³⁴S in the s1/2–d3/2–f7/2 shell model with a Gaussian force, spin 2

³⁴S is modelled as two protons and four neutrons outside an inert ²⁸Si core, in the finite basis of the orbits 1s1/2, 0d3/2 and 0f7/2 at ε = 0, 1.3 and 3.6 MeV. They interact only through the force v exp(−r₁₂²/(0.8 b)²), for oscillator orbitals of length b, with v = −40, −40, 0 and 0 MeV in triplet-even, singlet-even, triplet-odd and singlet-odd states. Bound E, the lowest of the 1,004 levels with spin I = 2 and either parity.

Bounds are rounded outwards (lower ones down, upper ones up). Gaps come from the printed numbers.

Some diagonal elements of the interaction V, in MeV:
d3/2–d3/2, J = 0…3: −1.56, −1.14, −0.41, −1.56
d3/2–f7/2, J = 2…5: −2.15, −1.00, −0.64, −1.48 (T = 0) and −0.02, −0.28, −0.02, −1.22 (T = 1)
f7/2–f7/2, J = 0…7: −1.91, −1.08, −0.66, −0.68, −0.33, −0.67, −0.22, −1.55
Between J = 0 pairs in s1/2, d3/2, f7/2, V ≈ [−2.06, −0.62, −0.80; −0.62, −1.56, −1.52; −0.80, −1.52, −1.91].

Average over all determinants of protons (s1/2)², neutrons (s1/2)² (d3/2)². Pair counts times means of the unrounded V, isospin 0 then 1, are 3·(−2.058) + 3·(−2.058) for s1/2–s1/2, 2·(−1.302) + 6·(−0.434) for s1/2–d3/2 and 1·(−0.605) for d3/2–d3/2. With Σε = 2.6, this centroid, taken without regard to spin, is −15.56.

H is the sum over 15 pairs of V + (ε₁ + ε₂)/5, whose lowest eigenvalues, with their (J, T), are at least −3.180 (0⁺, 1), −2.465 (1⁺, 0), −1.856 (1⁺, 0) and −1.196 (0⁺, 1). So E ≥ 15·(−3.180) ≥ −47.70. By Yang's bound one pair state holds at most 6·24/(2·28) = 18/7 pairs, so filling the multiplets gives E ≥ (54/7)·(−3.180) + (51/7)·(−2.465) ≥ −42.50.

Minimizing ⟨H⟩ over two-body density matrices that obey necessary conditions gives a lower bound. Coupled to good angular momentum, the matrix has 47 entries, with ⟨I²⟩ = 6 (which fixes the spin only on average) and ⟨T²⟩ ≥ 2. D, Q and G require ⟨O†O⟩ ≥ 0 for O = aa, a†a† and a†a, and T1 and T2 require ⟨O†O + OO†⟩ ≥ 0 for a†a†a† and a†a†a, in blocks labelled by the rank, parity and isospin of O. Where a row's optimum clearly violates a block not yet imposed, one is named. The last row gives up isospin averaging, to fix exactly Z = 2 valence protons.
conditions | blocks, largest size | E ≥ | gap | violated eigenvalue | time
D | 18, 4 | −39.11 | 602% | G(1⁺, 0): −3.4 | 40 ms
DQ | 36, 4 | −38.14 | 577% | G(1⁺, 0): −2.0 | 60 ms
DG | 42, 5 | −18.39 | 62% | T2(3/2⁺, 1/2): −0.080 | 90 ms
DQG | 60, 5 | −18.39 | 62% | T2(3/2⁺, 1/2): −0.080 | 90 ms
+T1 | 93, 13 | −18.34 | 61% | T2(3/2⁺, 1/2): −0.039 | 0.2 s
+T2 | 132, 38 | −17.73 | 45% | – | 0.7 s
+sharp Z | 144, 76 | −17.37 | 36% | – | 6 s
From above, diagonalization in the better parity sector (3,880 states, 0.2 s) gives −16.00. So −17.37 ≤ E ≤ −16.00 MeV, with the lower bound from the +sharp Z row, whose own certificate isn't printed. Gaps to that upper bound are shares of 3.84 MeV, the depth of V's lowest eigenvalue.

In the trial state, the DQG certificate's squares make up its gap of 2.39 MeV (G 87%, D 13%). Of its 24 G blocks, these matter most. Listed, from unrounded values, are the lowest eigenvalue at the DQ optimum, the MeV lost if the block is dropped, its squares' value in the trial state, and the main transitions in its leading square.
block | eigenvalue | loss | value | transitions
(1⁺, 0) | −1.96 | 3.0 | 0.86 | 49% f7/2→f7/2, 27% d3/2→d3/2, 15% d3/2→s1/2
(3⁻, 0) | −0.42 | 0.67 | 0.18 | 75% f7/2→s1/2, 19% f7/2→d3/2, 4% d3/2→f7/2
(2⁺, 0) | −1.17 | 0.49 | 0.18 | 91% d3/2→s1/2, 8% s1/2→d3/2
(1⁺, 1) | −0.53 | 0.37 | 0.48 | 54% f7/2→f7/2, 31% s1/2→s1/2, 8% d3/2→d3/2
(2⁻, 0) | −0.26 | 0.20 | 0.08 | 96% f7/2→d3/2, 4% d3/2→f7/2
(3⁺, 0) | −0.64 | 0.19 | 0.16 | 97% f7/2→f7/2
(5⁻, 0) | −0.27 | 0.067 | 0.13 | 91% f7/2→d3/2, 9% d3/2→f7/2
(4⁻, 0) | −0.36 | 0.0077 | 0.01 | 78% f7/2→s1/2, 20% f7/2→d3/2

The orbits' occupations (uncertified), and the number of pairs in the fullest J = 0 isotriplet:
optimum | s1/2 | d3/2 | f7/2 | pairs
DQ | 3.16 | 1.32 | 1.51 | 10.85
DQG | 3.36 | 2.21 | 0.43 | 2.69
+T1 | 3.46 | 2.09 | 0.45 | 2.77
+T2 | 3.66 | 1.96 | 0.38 | 2.82
diagonalization | 3.85 | 2.06 | 0.09 | 2.85

The lowest level of each of these spins, with the same H, has these two lower bounds and upper bound:
I | DQG | +T2, proton number fixed exactly | E ≤
0 | −18.61 | −17.70 | −17.64
2 | −18.39 | −17.37 | −16.00
4 | −17.78 | −16.29 | −12.72
6 | −16.58 | −14.39 | −10.22
8 | −14.67 | −11.70 | −7.77
10 | −11.99 | −8.17 | −5.78
Above the I = 0 level, I = 2 lies at 0.27 to 1.70, I = 4 lies at 1.35 to 4.98 and I = 6 lies at 3.25 to 7.48 MeV, and I = 8 and 10 lie above it too. A mixture of the I = 0 and 10 trial states has the same ⟨I²⟩ as I = 2 and an energy of at most −16.99, so no further positivity condition could lift that spin's bound above that energy.